Contact forces on a line: energy bounds for ABCD with masses 2 : 1 : 2 : 1

Particles on a continuous line, at zero total momentum, have H = Σpᵢ²/2mᵢ − Σgᵢⱼ δ(xᵢ − xⱼ), with ħ = 1, masses m_A = 2, m_B = 1, m_C = 2 and m_D = 1, and couplings g_AB = 1, g_AC = 0, g_AD = 2, g_BC = 2, g_BD = 1 and g_CD = 4. Bound the bottom E of the spectrum of ABCD, and test its stability.

Bounds given as decimals are rounded outwards (lower ones down, upper ones up), and decimal values of ε down. Percentages come from the printed numbers.

Pairs. If the kinetic energy is shared out as Σaᵢⱼpᵢⱼ², with pᵢⱼ conjugate to xᵢ − xⱼ, each attractive pair contributes at least −g²/4a. With μ the reduced mass, the naive a = 1/(6μ) drops the pairs' overall motion, and Hall and Post's a = (mᵢ + mⱼ)/(2μΣm) does not. Their optimized version also mixes spectators' momenta into each pᵢⱼ (particles are numbered alphabetically). Percentages are gaps to the best upper bound, relative to its size.
The attractive pairs AB, AD, BC, BD and CD get a = (1/4, 1/4, 1/4, 1/3, 1/4) and E ≥ −1 − 4 − 4 − 3/4 − 16 = −103/4 (135%), or a = (3/8, 3/8, 3/8, 1/3, 3/8) and E ≥ −2/3 − 8/3 − 8/3 − 3/4 − 32/3 = −209/12 (59%). With p₁₂ = (p₁ − p₂)/2 + (1/86)p₃ + (5/86)p₄, p₁₄ = (p₁ − p₄)/2 − (3/32)p₂ − (7/32)p₃, p₂₃ = (p₂ − p₃)/2 − (3/16)p₁ − (5/16)p₄, p₂₄ = (p₂ − p₄)/2 − (11/74)p₁ − (15/74)p₃ and p₃₄ = (p₃ − p₄)/2 + (1/34)p₁ + (5/34)p₂, the shares can be a = (0.2442, 0.4744, 0.4692, 0.2540, 0.6729), rounded down, and E ≥ −12.20 (11%).

Orderings. Cut space into the orderings of the particles, and split each contact's g into shares y and y′ for the two orderings that meet there. In one ordering, give the particles numbers u that step up by y from left to right. Completing the squares |∂ᵢΨ + 2mᵢuᵢΨ|², with Σmu shifted to 0, absorbs those shares and leaves the energy ε = −2[Σmu² − (Σmu)²/Σm], so E ≥ min ε. One choice is y = g/2. Another is Barta's, 2mᵢuᵢ = −∂ᵢ ln ψ for ψ = exp(−Σκᵢⱼ|xᵢ − xⱼ|) with κ = μg, and then ε is ψ's local energy. Mirror images are counted together.
Here κ = 2/3 (AB), 0 (AC), 4/3 (AD), 4/3 (BC), 1/2 (BD) and 8/3 (CD).
ordering | ε for y = g/2 | 2mu from ψ | its ε
ABCD | −53/3 | −2, −7/6, −4/3, 9/2 | −49/4
ABDC | −79/4 | −2, −7/6, −5/6, 4 | −217/36
ACBD | −53/12 | −2, −4, 3/2, 9/2 | −65/4
ACDB | −55/4 | −2, −4, 7/2, 5/2 | −57/4
ADBC | −51/4 | −2, −11/6, −1/6, 4 | −241/36
ADCB | −89/3 | −2, −11/6, 4/3, 5/2 | −25/4
BACD | −31/4 | −5/2, −2/3, −4/3, 9/2 | −497/36
BADC | −293/12 | −5/2, −2/3, −5/6, 4 | −91/12
BCAD | −4 | −5/2, −4/3, −2/3, 9/2 | −497/36
BDAC | −53/12 | −5/2, −7/2, 2, 4 | −57/4
CABD | −7/4 | −4, −2, 3/2, 9/2 | −65/4
CBAD | −113/12 | −4, 1/6, −2/3, 9/2 | −57/4
Halving is limited by ADCB, where u = (0, 1, 3, 4) and E ≥ −2[35 − 11²/6] = −89/3 (171%). Barta's choice is limited by ACBD, and gives E ≥ −65/4 (48%).

Best shares. Maximizing min ε, with y + y′ ≥ g at each contact, is a convex problem, whose solution is rounded here. The last column compares its multipliers with the orderings' probabilities in the best one-term trial state, each rounded so that they add up to 1.
ordering | y | ε | probability
ABCD | 0.03, 0.58, 2.13 | −11.20 | 0.096 / 0.100
ABDC | 0.12, 0.14, 1.87 | −11.14 | 0.074 / 0.093
ACBD | −0.32, 1.42, 1.23 | −11.10 | 0.075 / 0.065
ACDB | −0.32, 2.3, −0.23 | −11.20 | 0.114 / 0.105
ADBC | 0.1, 0.86, 1.23 | −11.19 | 0.062 / 0.078
ADCB | −0.15, 1.7, 0.77 | −11.17 | 0.110 / 0.136
BACD | 0.97, −0.1, 2.29 | −11.17 | 0.111 / 0.100
BADC | 0.88, 0.01, 1.71 | −11.19 | 0.087 / 0.093
BCAD | 0.94, 0.1, 2.15 | −11.18 | 0.097 / 0.084
BDAC | −0.28, 1.99, 0.32 | −11.06 | 0.070 / 0.060
CABD | 0.32, 1.07, 1.28 | −11.17 | 0.045 / 0.037
CBAD | 1.06, −0.07, 1.9 | −11.16 | 0.059 / 0.049
So E ≥ −11.20, and with six decimals in y, E ≥ −11.16 (1.8%, 0.09 s).

Upper bounds. The state exp(−Σ c × gap between neighbours) is continuous if each rate c depends only on the two groups that the gap separates, and an ordering then has weight Π1/c, as does its mirror image.
Barta's ψ has c = 2 (A|BCD), 5/2 (B|ACD), 4 (C|ABD), 9/2 (D|ABC), 19/6 (AB|CD), 6 (AC|BD) and 23/6 (AD|BC), and the weighted mean of its ε gives E ≤ −10.55. Rates (2.6, 2.6, 4.5, 4.2, 3.7, 5.7, 4.4) give −10.86, and a sum of six such terms gives −10.96 (8.5 s).

Result. The same method bounds the fragments, whose energies are the break-up thresholds. For the whole cluster, −11.16 ≤ E ≤ −10.96. The thresholds obey E(BCD) ≥ −7.94, E(ACD) ≥ −7.35, E(CD) + E(AB) ≥ −5.67 and E(BC) + E(AD) ≥ −2.67, and the rest are no lower than the last, so ABCD is stable by at least 3.0.